Counting the levels of the logarithmic potential for bottomonium

In the continuum in three dimensions, H = −0.2∇² + V(r), in GeV and GeV⁻¹, for two quarks of mass 5, with V(r) = 0.75 ln r. For E = 1.9, 1.7 and 1.4, limit the number N(ℓ) of levels below E with angular momentum ℓ, and the total Σ(2ℓ + 1)N(ℓ).

Limits and their constants are rounded outwards to the digits shown (lower ones down, upper ones up), before being turned into whole counts. The tables' limits and the percentages come from the printed numbers.

In t = ln r, N(ℓ) counts the levels of −d²/dt² − q below −λ², where λ = ℓ + ½ and q = r²(E − V)/0.2. At E = 1.9, q = 9.5r² − 3.75r² ln r, which peaks at r ≈ 7.6 and vanishes at 12.6. As q ≤ 109.43 ≤ 10.5², only ℓ ≤ 9 can count (Hardy). Each nodal interval needs its own share of ∫q₊^p dt, where q₊ = max(q, 0) (Bargmann for p = 1, otherwise Glaser–Martin–Grosse–Thirring):
∫q₊ dt ≈ 148.73, times 1/2, gives N ≤ 74.37/λ
∫q₊² dt ≈ 11060, times 3/16, gives N ≤ 2074/λ³
∫q₊⁴ dt ≈ 9.1746×10⁷, times 945/8192, gives N ≤ 10590000/λ⁷
∫√q₊ dt ≈ 21.616, times 2/π, gives N ≤ 13.77, as V is monotonic (Calogero–Cohn)
Solvable wells in t, with y ∝ r^b, give both limits. Morse's c + A(2y − y²) has ⌈(√A − √(λ² − c))/|b| − ½⌉ levels. Pöschl and Teller's c + Ay/(1 + y)² has ⌈(√(A + b²/4) − 2√(λ² − c))/b − ½⌉ levels. A negative count means none. Interval arithmetic proves:
(a) Aimed at ℓ = 0, y = (r/7.6)^(3/2) allows q ≥ −0.78 + 110(2y − y²), so N ≥ ⌈6.492 − 2√(λ² + 0.78)/3⌉.
(b) Aimed at ℓ = 6, y = (r/6.9)³ allows q ≤ 22.15 + 376y/(1 + y)², so N ≤ ⌈5.983 − 2√(λ² − 22.15)/3⌉ for λ² > 22.15.
(c) Aimed at ℓ = 0, y = r/7.6 allows q ≤ 110(2y − y²), so N ≤ ⌈9.989 − λ⌉.
The table has the three integral limits that depend on λ, which are to be rounded down, and the lettered ones, which are to be rounded up. Then come the range that all the limits prove, Calogero and Cohn's included, and the true N from a validated node count.
ℓ | p=1 | p=2 | p=4 | (a) | (b) | (c) | proved | N
0 | 148.8 | 16600 | 1360000000 | 5.81 | none | 9.49 | 6–10 | 7
1 | 49.6 | 615 | 620000 | 5.33 | none | 8.49 | 6–9 | 6
2 | 29.8 | 133 | 17400 | 4.72 | none | 7.49 | 5–8 | 5
3 | 21.3 | 48.4 | 1650 | 4.08 | none | 6.49 | 5–7 | 5
4 | 16.6 | 22.8 | 284 | 3.43 | none | 5.49 | 4–6 | 4
5 | 13.6 | 12.5 | 69.6 | 2.77 | 4.09 | 4.49 | 3–5 | 3
6 | 11.5 | 7.56 | 21.7 | 2.11 | 2.995 | 3.49 | 3 | 3
7 | 9.92 | 4.92 | 7.94 | 1.45 | 2.09 | 2.49 | 2–3 | 2
8 | 8.75 | 3.38 | 3.31 | 0.79 | 1.27 | 1.49 | 1–2 | 1
9 | 7.83 | 2.42 | 1.52 | 0.13 | 0.49 | 0.49 | 1 | 1
The total, 259, is bracketed by 6 + 18 + 25 + 35 + 36 + 33 + 39 + 30 + 17 + 19 = 258 and 10 + 27 + 40 + 49 + 54 + 55 + 39 + 45 + 34 + 19 = 372. For ℓ ≤ 9, Bargmann alone allows 1421, and all the integrals 678. Numerically, as λ rises from ½, N drops at λ ≈ 0.68, 2.32, 3.88, 5.39, 6.87, 8.32 and 9.75. These have Σλ ≈ 37.21 and Σλ³ ≈ 2055, which are 50% and 99% of their Lieb–Thirring limits, 74.37 and 2074.

At E = 1.7, q = 8.5r² − 3.75r² ln r, which peaks at r ≈ 5.9 and vanishes at 9.65. As q ≤ 64.2 ≤ 8.5², only ℓ ≤ 7 can count. The integrals are about 87.252, 3806.41, 1.0867×10⁷ and 16.5562, so N ≤ 43.63/λ, 713.8/λ³, 1254000/λ⁷ and 10.55.
(a) Aimed at ℓ = 0, y = (r/5.9)^(3/2) allows q ≥ −0.35 + 64(2y − y²), so N ≥ ⌈29/6 − 2√(λ² + 0.35)/3⌉.
(b) Aimed at ℓ = 5, y = (r/5.2)⁴ allows q ≤ 21.91 + 208y/(1 + y)², so N ≤ ⌈3.141 − √(λ² − 21.91)/2⌉ for λ² > 21.91.
(c) Aimed at ℓ = 0, y = r/5.9 allows q ≤ 65(2y − y²), so N ≤ ⌈7.563 − λ⌉.
ℓ | p=1 | p=2 | p=4 | (a) | (b) | (c) | proved | N
0 | 87.3 | 5720 | 161000000 | 4.31 | none | 7.07 | 5–8 | 5
1 | 29.1 | 212 | 73400 | 3.75 | none | 6.07 | 4–7 | 4
2 | 17.5 | 45.7 | 2060 | 3.12 | none | 5.07 | 4–6 | 4
3 | 12.5 | 16.7 | 195 | 2.46 | none | 4.07 | 3–5 | 3
4 | 9.70 | 7.84 | 33.6 | 1.80 | none | 3.07 | 2–4 | 2
5 | 7.94 | 4.30 | 8.24 | 1.14 | 1.70 | 2.07 | 2 | 2
6 | 6.72 | 2.60 | 2.56 | 0.48 | 0.89 | 1.07 | 1 | 1
7 | 5.82 | 1.70 | 0.94 | −0.19 | 0.22 | 0.07 | 0 | 0
The total, 111, is bracketed by 5 + 12 + 20 + 21 + 18 + 22 + 13 = 111 and 8 + 21 + 30 + 35 + 36 + 22 + 13 = 165.

At E = 1.4, q = 7r² − 3.75r² ln r, which peaks at r ≈ 3.9 and vanishes at 6.47. As q ≤ 28.85 ≤ 5.5², only ℓ ≤ 4 can count. The integrals are about 39.205, 768.50, 442950 and 11.098, so N ≤ 19.61/λ, 144.1/λ³, 51100/λ⁷ and 7.07.
(a) Aimed at ℓ = 0, y = (r/3.9)^(3/2) allows q ≥ −0.21 + 29(2y − y²), so N ≥ ⌈3.090 − 2√(λ² + 0.21)/3⌉.
(b) Aimed at ℓ = 3, y = (r/3.5)³ allows q ≤ 5.81 + 100y/(1 + y)², so N ≤ ⌈2.871 − 2√(λ² − 5.81)/3⌉ for λ² > 5.81.
(c) Aimed at ℓ = 0, y = r/3.9 allows q ≤ 29(2y − y²), so N ≤ ⌈4.886 − λ⌉.
ℓ | p=1 | p=2 | p=4 | (a) | (b) | (c) | proved | N
0 | 39.3 | 1160 | 6550000 | 2.63 | none | 4.39 | 3–5 | 3
1 | 13.1 | 42.7 | 3000 | 2.04 | none | 3.39 | 3–4 | 3
2 | 7.85 | 9.23 | 83.8 | 1.39 | 2.43 | 2.39 | 2–3 | 2
3 | 5.61 | 3.37 | 7.95 | 0.73 | 1.18 | 1.39 | 1–2 | 1
4 | 4.36 | 1.59 | 1.37 | 0.07 | 0.34 | 0.39 | 1 | 1
The total, 38, is bracketed by 3 + 9 + 10 + 7 + 9 = 38 and 5 + 12 + 15 + 14 + 9 = 55.